Cutting a C₂₃H₁₇ cation with four hexagons into fragments: lower bounds in the Hubbard model

The neutral parent is C₂₃H₁₇, with the SMILES [CH2]c1ccc(C=Cc2ccc3cc4ccccc4cc3c2)cc1. Its 23 carbons, numbered in that order, have one π orbital each, and the 26 bonds are 1–2–…–21, 22–23, 2–23, 5–22, 8–21, 11–20 and 13–18. The Hamiltonian is H = −t Σ hᵢⱼ + U Σ nᵢ↑nᵢ↓, where hᵢⱼ = Σσ (c†ᵢσ cⱼσ + h.c.) hops along a bond. Here t = 1 and U = 4, so energies are in units of t.

We bound E₀, the lowest energy of this finite lattice model with 22 π electrons, using interacting pieces of at most six atoms.

Bounds are rounded outwards (lower ones down, upper ones up), unless marked “about”. Gaps and percentages come from the printed numbers.

From above, the best determinant found, which breaks spin symmetry with |n↑ − n↓| up to 0.89, gives −12.849 and a matrix-product state of bond dimension 300 gives E₀ ≤ −15.875, with a hopping energy of −25.3. For a lower bound, put xᵢ = nᵢ − 1 and qᵢ = xᵢ²/2. Since Σxᵢ = −1, the on-site terms equal 4Σqᵢ − 2, and any multiple μ(Σxᵢ + 1) can be subtracted. If H is cut into pieces, E₀ is at least the sum of their lowest eigenvalues, each taken over all electron numbers N and spins S (Anderson's bound).

Start with the bonds. Each term is shared equally among those of the 26 pieces that contain it. Here μ = −2.4, which leaves a constant of 0.4. Like pieces share a row.

piece | how many | N, S | energy ≥
−h₁₂ + 4q₁ + (4/3)q₂ + 2.4x₁ + 0.8x₂ | 1 | 1, 1/2 | −1.2756
−h₂₃ + (4/3)q₂ + 2q₃ + 0.8x₂ + 1.2x₃ | 16 | 2, 0 | −1.3498
−h₃₄ + 2(q₃ + q₄) + 1.2(x₃ + x₄) | 7 | 2, 0 | −1.2361
−h₁₁,₂₀ + (4/3)(q₁₁ + q₂₀) + 0.8(x₁₁ + x₂₀) | 2 | 2, 0 | −1.4416

So E₀ ≥ 0.4 − 1.2756 − 16×1.3498 − 7×1.2361 − 2×1.4416 = −34.0083. The pieces' ground states disagree: ⟨q₂⟩ is 0.158 in {2, 3} but 0.217 in {1, 2} (the symmetry-averaged trial state has 0.137). Moving a little of a term to the piece where it contributes the higher energy raises the sum.

The next table tunes the shares, then adds a free-electron piece that spans the whole graph (its minimum is −Σ|one-electron levels|), and then lets overlapping pieces trade terms Sᵢ·Sⱼ, xᵢxⱼ and longer hops that cancel in the sum. Each entry has its own tuned μ. A piece that lies inside a larger one is dropped. A linking piece is a bond that those rings miss, with its neighbours if that makes at most six.

pieces | how many | atoms in each | equal | tuned | free piece | trades | gap/hopping energy | seconds
bonds | 26 | 2 | −34.01 | −33.81 | −26.16 | −26.16 | 41% | 4.1
stars (an atom and its neighbours) | 22 | 3–4 | −21.35 | −19.38 | −19.38 | −19.29 | 13% | 5.8
connected triples | 36 | 3 | −23.42 | −21.96 | −21.55 | −21.25 | 21% | 10
hexagons with linking pieces | 8 | 4–6 | −19.79 | −18.75 | −18.72 | −18.48 | 10% | 17
connected sets of four | 54 | 4 | −22.66 | −18.93 | −18.93 | −18.36 | 9.8% | 83
bonds with all their neighbours | 25 | 4–6 | −20.75 | −18.35 | −18.35 | −17.81 | 7.6% | 65

For the bonds with all their neighbours, the three steps remove 49%, 0% and 11% of the equal shares' gap. The connected sets of four end above the hexagons with linking pieces, although the latter have up to six atoms. Without the free piece, the tuned bonds do worse than simply dropping U, which gives about −30.99.

Here is a whole certificate on the hexagons with linking pieces, with the shares from the column “tuned” rounded. Here μ = −1, which leaves a constant of −1. A piece's slack is its mean in the trial state less its bound.

piece | copies | N, S | energy ≥ | slack
−h₁₂ − 0.5(h₂₃ + h₂,₂₃) + 4q₁ + 2.9q₂ + 0.3(q₃ + q₂₃) + x₁ + 0.6x₂ + 0.1(x₃ + x₂₃) | 1 | 4, 1 | −1.334 | 0.128
−0.5(h₂₃ + h₂,₂₃) − (h₃₄ + h₂₂,₂₃) − 0.6(h₄₅ + h₅,₂₂) + 1.1q₂ + 3.7(q₃ + q₂₃) + 3.5(q₄ + q₂₂) + 1.3q₅ + 0.4x₂ + 0.9(x₃ + x₄ + x₂₂ + x₂₃) + 0.5x₅ | 1 | 5, 1/2 | −2.712 | 0.264
−0.4(h₄₅ + h₅,₂₂ + h₆₇) − 0.8h₅₆ + 0.5(q₄ + q₇ + q₂₂) + 2.5(q₅ + q₆) + 0.1(x₄ + x₂₂) + 0.4x₅ + 0.6x₆ + 0.2x₇ | 1 | 5, 1/2 | −1.340 | 0.223
−0.2h₅₆ − 0.3h₆₇ − 0.1h₇₈ + 0.2q₅ + 1.1q₆ + q₇ + 0.1q₈ + 0.1(x₅ + x₈) + 0.2(x₆ + x₇) | 1 | 3, 1/2 | −0.453 | 0.105
−0.3h₆₇ − 0.9h₇₈ − 0.5h₈₉ − 0.4h₈,₂₁ + 0.4(q₆ + q₂₁) + 2.5q₇ + 2.9q₈ + 0.7q₉ + 0.2x₆ + 0.6x₇ + 0.4x₈ + 0.1(x₉ + x₂₁) | 1 | 5, 1/2 | −1.377 | 0.252
−0.5h₈₉ − 0.6h₈,₂₁ − (h₉,₁₀ + h₁₀,₁₁ + h₂₀,₂₁) − 0.7h₁₁,₂₀ + q₈ + 3.3q₉ + 4q₁₀ + 2.3q₁₁ + 2.4q₂₀ + 3.6q₂₁ + 0.5(x₈ + x₁₁ + x₂₀) + 0.9(x₉ + x₂₁) + x₁₀ | 1 | 6, 0 | −3.338 | 0.637
−(h₁₁,₁₂ + h₁₂,₁₃ + h₁₈,₁₉ + h₁₉,₂₀) − 0.3h₁₁,₂₀ − 0.4h₁₃,₁₈ + 1.7q₁₁ + 4(q₁₂ + q₁₉) + 1.8(q₁₃ + q₁₈) + 1.6q₂₀ + 0.5(x₁₁ + x₂₀) + x₁₂ + x₁₉ + 0.4(x₁₃ + x₁₈) | 1 | 6, 0 | −3.548 | 0.811
−(h₁₃,₁₄ + h₁₄,₁₅ + h₁₅,₁₆ + h₁₆,₁₇ + h₁₇,₁₈) − 0.6h₁₃,₁₈ + 2.2(q₁₃ + q₁₈) + 4(q₁₄ + q₁₅ + q₁₆ + q₁₇) + 0.6(x₁₃ + x₁₈) + x₁₄ + x₁₅ + x₁₆ + x₁₇ | 1 | 6, 0 | −3.736 | 0.542

So E₀ ≥ −1 − 1.334 − 2.712 − 1.340 − 0.453 − 1.377 − 3.338 − 3.548 − 3.736 = −18.838. The slacks add up to 2.962, which is this certificate's gap up to rounding, and 27% of that lies in the piece on {11, 12, 13, 18, 19, 20}. The best entry in the table of all the cuts gives −17.81 ≤ E₀ ≤ −15.875.